The scattering parameter of the finite-range potential 1 + r in the d wave, bounded by its Born series

In the continuum in three dimensions, H = −∇² + g v(r) (ħ = 1, mass ½), with v(r) = 1 + r for r < 1 and v = 0 beyond. At zero energy and ℓ = 2 the radial function R approaches r² − a/r³. How tightly do N Born terms confine a at g = 60 and g = −10.4, and what changes with ℓ = 3?

Bounds are rounded outwards (lower ones down, upper ones up), as is the limit on the eigenvalues x, but coefficients in formulas go to the nearest. Percentages, except shares of μ, come from the printed numbers.

Expand R/r² = Σ(−g)ⁿfₙ from the free solution f₀ = 1. Later orders are bounded and solve −fₙ₊₁″ − 6fₙ₊₁′/r = v fₙ with fₙ₊₁′(1) = −5fₙ₊₁(1). Then a = m₀g − m₁g² + m₂g³ − …, with mₙ = fₙ₊₁(1).

v f₀ = 1 + r
f₁ = 1/6 − r²/14 − r³/24
m₀ = 3/56 ≈ 0.05357143
v f₁ = 1/6 + r/6 − r²/14 − 19r³/168 − r⁴/24
f₂ = 461/25200 − r²/84 − r³/144 + r⁴/504 + 19r⁵/8400 + r⁶/1584
m₁ = 599/138600 ≈ 0.004321789
v f₂ = 461/25200 + 461r/25200 − r²/84 − 19r³/1008 − 5r⁴/1008 + 107r⁵/25200 + 401r⁶/138600 + r⁷/1584
f₃ = 121691/69854400 − 461r²/352800 − 461r³/604800 + r⁴/3024 + 19r⁵/50400 + 5r⁶/66528 − 107r⁷/2116800 − 401r⁸/14414400 − r⁹/199584
m₂ = 225569/605404800 ≈ 0.0003725920
m₃ ≈ 0.00003265050, m₄ ≈ 2.874239×10⁻⁶, m₅ ≈ 2.533593×10⁻⁷, m₆ ≈ 2.234219×10⁻⁸

These are moments of a positive measure μ on the eigenvalues x of the Birman–Schwinger kernel K = √v (−∇²)⁻¹ √v, and a = ∫ g dμ/(1 + gx). Here Tr K = 1/6 ≈ 0.16667 and Tr K³ = 5503/7761600 ≈ 0.00070900, which exceeds each x³, so 0 < x < 1/11.2. For g > −11.2, Jensen's inequality for dμ shows that (3g/56)/(1 + 599g/7425) is below a for repulsion and above it for attraction. For x dμ it gives a ≤ 3g/56 − (599g²/138600)/(1 + 0.0862124g). For (1 − 11.2x)dμ, whose mean is (m₁ − 11.2m₂)/(m₀ − 11.2m₁) = 8041/279318, it gives a ≥ 0.00762630g/(1 + 8041g/279318) + 0.0459451g/(1 + 5g/56). With m₀m₂ − m₁² ≈ 1.2824×10⁻⁶, m₀m₃ − m₁m₂ ≈ 1.3887×10⁻⁷ and m₁m₃ − m₂² ≈ 2.2837×10⁻⁹, the two-point Gauss rule sharpens the first formula to (3g/56 + 0.00147928g²)/(1 + 0.108287g + 0.00178080g²). Decimals are shown rounded, while these formulas, the Born sums and the bounds use unrounded ones. The tables use such rules for N moments, fixing nodes at the ends of the range as needed (Radau, Lobatto), and gaps are relative to a as found by direct integration.

At g = 60 the series diverges, its radius being below m₀/m₁ ≈ 12.40:
N | Born sum | lower | upper | gap
1 | 3.214 | 0.505 | 3.22 | 438%
2 | −12.34 | 0.550 | 0.767 | 35%
3 | 68.14 | 0.601 | 0.694 | 15%
4 | −355.0 | 0.6140 | 0.648 | 5.5%
5 | 1880 | 0.6155 | 0.6218 | 1.0%
6 | −9941 | 0.61903 | 0.6211 | 0.33%
7 | 52600 | 0.61908 | 0.619308 | 0.037%
Direct integration (uncertified) gives 0.619248, so the upper bound has 85% of the slack at N = 4. The hard sphere's a ≤ 1 beats the upper bound up to N = 1.

At g = −10.4 the sector has no bound state, since 10.4 < 11.2:
N | Born sum | lower | upper | gap
1 | −0.5571 | −7.80 | −0.55 | 120%
2 | −1.025 | −7.11 | −3.46 | 60%
3 | −1.444 | −6.81 | −5.07 | 29%
4 | −1.826 | −6.70 | −5.978 | 12%
5 | −2.175 | −6.40 | −6.0414 | 5.9%
6 | −2.496 | −6.128 | −6.04937 | 1.3%
7 | −2.790 | −6.0531 | −6.049652 | 0.057%
Direct integration (uncertified) gives −6.049671, so the four-term sum misses by 70% and the Gauss rule by 1.2%.

With ℓ = 3, R approaches r³ − a/r⁴, R/r³ = Σ(−g)ⁿfₙ, f₀ = 1 and −fₙ₊₁″ − 8fₙ₊₁′/r = v fₙ with fₙ₊₁′(1) = −7fₙ₊₁(1):
v f₀ = 1 + r
f₁ = 5/42 − r²/18 − r³/30
m₀ = 19/630 ≈ 0.03015873
v f₁ = 5/42 + 5r/42 − r²/18 − 4r³/45 − r⁴/30
f₂ = 781/88200 − 5r²/756 − r³/252 + r⁴/792 + r⁵/675 + r⁶/2340
m₁ = 1093/756756 ≈ 0.001444323
v f₂ = 781/88200 + 781r/88200 − 5r²/756 − 2r³/189 − 5r⁴/1848 + 163r⁵/59400 + 67r⁶/35100 + r⁷/2340
f₃ = 69677/127135008 − 781r²/1587600 − 781r³/2646000 + 5r⁴/33264 + r⁵/5670 + 5r⁶/144144 − 163r⁷/5821200 − 67r⁸/4212000 − r⁹/336960
m₂ ≈ 0.00007544644
m₃ ≈ 4.039973×10⁻⁶
Now Tr K = 5/42 ≈ 0.11905 and Tr K² = 13/3675 ≈ 0.0035374, so 0 < x < 1/16.8. For g > −16.8, 0.0118832g/(1 + 0.0299999g) + 0.0182755g/(1 + 5g/84) ≤ a ≤ 19g/630 − (1093g²/756756)/(1 + 0.0522365g). At g = 60 that is 0.494 ≤ a ≤ 0.552, around the integrated 0.5148, a gap of 11% instead of 15%. The Gauss rule (19g/630 + 0.000606314g²)/(1 + 0.0679948g + 0.000754674g²) gives a ≥ 0.5120. Numerically, the largest x is 1/18.44 instead of 1/11.34, and its share of μ 83% instead of 89%.